Barta's bound for the XXZ model on a polyhedron of 4 quadrilaterals and 8 pentagons

For 18 spins 1/2, H = Σ (−SᵢˣSⱼˣ − SᵢʸSⱼʸ − 0.5 SᵢᶻSⱼᶻ) over 28 bonds: the path 1–2–…–18, 1–7, 1–15, 2–16, 3–6, 4–17, 5–9, 7–13, 8–11, 10–17, 12–18, 14–18. Bound the lowest energy E with total Sᶻ = 0, and the step from E to the lowest energy with Sᶻ = 1.

Bounds are rounded outwards (lower ones down, upper ones up) unless marked “about”, and the stars' minima are rounded down. Errors and the step's range come from the printed bounds.

Every exchange element is −1/2, though the graph has odd loops, so E ≥ min Hψ/ψ for any ψ > 0 on the 48,620 configurations with 9 spins down. If a counts antiparallel bonds, ψ = 1 has Hψ/ψ = −3.5 − 0.25a. As a is at most 24 and averages 28×2×9×9/(18×17) = 252/17, −9.5 ≤ E ≤ −7.205.

Take ψ = tᵃ with t = 1.07. Exchanging an antiparallel bond's spins adds −½t^(the change in a) to the diagonal energy. The worst configuration at each a:
a | configurations | down spins of the worst | Hψ/ψ
24 | 4 | {1,3,5,7,8,10,12,14,16} | 2.5 − ½(4t⁻¹ + 8t⁻² + 12t⁻⁴) ≥ −7.441
23 | 80 | {1,3,4,6,8,10,12,14,16} | 2.25 − ½(3 + 2t⁻¹ + 6t⁻² + 4t⁻³ + 8t⁻⁴) ≥ −7.490
22 | 128 | {2,4,5,7,8,10,12,14,16} | 2 − ½(5 + 4t⁻¹ + 6t⁻² + 2t⁻³ + 5t⁻⁴) ≥ −7.714
21 | 464 | {2,4,5,6,8,10,12,14,15} | 1.75 − ½(2t + 5 + 2t⁻¹ + 6t⁻² + 6t⁻⁴) ≥ −7.664
20 | 996 | {1,2,5,6,8,11,13,14,17} | 1.5 − ½(12 + 8t⁻³) ≥ −7.766
19 | 2080 | {1,4,5,6,10,11,13,14,16} | 1.25 − ½(3t² + 5 + 4t⁻¹ + 3t⁻² + 2t⁻³ + 2t⁻⁴) ≥ −7.726
18 | 3696 | {2,4,5,7,10,11,13,14,16} | 1 − ½(2t² + 10 + 6t⁻¹) ≥ −7.949
17 | 4352 | {1,2,4,5,6,10,11,13,14} | 0.75 − ½(4t² + 2t + 5 + 3t⁻¹ + 3t⁻²) ≥ −7.822
16 | 6660 | {1,2,4,5,7,10,11,13,14} | 0.5 − ½(4t² + 4t + 8) ≥ −7.930
15 | 8096 | {1,2,3,4,9,10,11,13,14} | 0.25 − ½(2t⁴ + t³ + t² + 3t + 8) ≥ −7.851
14 | 7600 | {1,2,3,4,7,9,10,12,13} | −½(3t⁴ + 2t² + 4t + 5) ≥ −7.752
13 | 5680 | {1…5,10,11,12,13} | −0.25 − ½(3t⁴ + t³ + 3t² + 3t + 3) ≥ −7.652
12 | 4624 | {1,2,3,4,7,10,11,12,13} | −0.5 − ½(4t⁴ + 4t² + 4t) ≥ −7.552
11 | 1856 | {1,2,3,8,9,10,11,14,15} | −0.75 − ½(t⁵ + 2t⁴ + 2t³ + 6t²) ≥ −7.422
10 | 1744 | {1,2,3,4,7,8,11,12,13} | −1 − ½(6t⁴ + 2t³ + 2t²) ≥ −7.303
9 | 256 | {1,2,3,8,9,10,11,15,16} | −1.25 − ½(3t⁴ + 4t³ + 2t²) ≥ −6.812
8 | 272 | {1,2,3,6,7,8,11,12,13} | −1.5 − ½(8t⁴) ≥ −6.744
7 | 16 | {2…6,8,9,10,11} | −1.75 − ½(t⁴ + 4t³ + 2t²) ≥ −6.001
6 | 16 | {1…9} | −2 − ½(2t⁵ + 4t⁴) ≥ −6.025
So E ≥ −7.949. Raising t worsens the row a = 16, and lowering it a = 18. Numerically, those values of a hold 16% and 13% of the true state's weight.

For comparison, a star of d bonds with Sᶻ = m has its lowest level at −Δ/4 − ½√((d+1)²/4 + (Δ² − 1)m²) if |m| ≤ (d − 1)/2, where Δ = −0.5 is the zz coupling. Its polarized states, at Δd/4, lie higher. H is half the sum of the stars of 3 and 4 bonds around every site, with the minima 0.125 − 4/4 and 0.125 − ½√(2.5² − 0.75×0.5²), so E ≥ ½(−16×0.875 − 2×1.107) = −8.107.

The eigenvector certifies −7.39342 ≤ E ≤ −7.39341. Barta's and Rayleigh's bounds, each optimized, with parameters counted after symmetry and errors relative to that upper end:
  tᵃ (1 parameter, 0.1 s): −7.948 (7.5%) and −7.352 (0.56%)
  a factor per bond (3 parameters, 0.1 s): −7.852 (6.2%) and −7.353 (0.55%)
  + pairs at distance 2 (9 parameters, 0.2 s): −7.582 (2.6%) and −7.3888 (0.062%)
  + all pairs (16 parameters, 0.2 s): −7.466 (0.98%) and −7.39277 (0.0087%)
Rayleigh's best t is about 1.092, and at its unrounded value Barta's bound is about −8.1.

With 8 spins down, such functions give [−7.42, −7.342]. So by them alone the step lies between −7.42 + 7.39277 = −0.02723 and −7.342 + 7.466 = 0.124, which doesn't even show its sign. That sector's eigenvector certifies [−7.34260, −7.34259], and the two eigenvectors narrow the difference to [0.05081, 0.05083].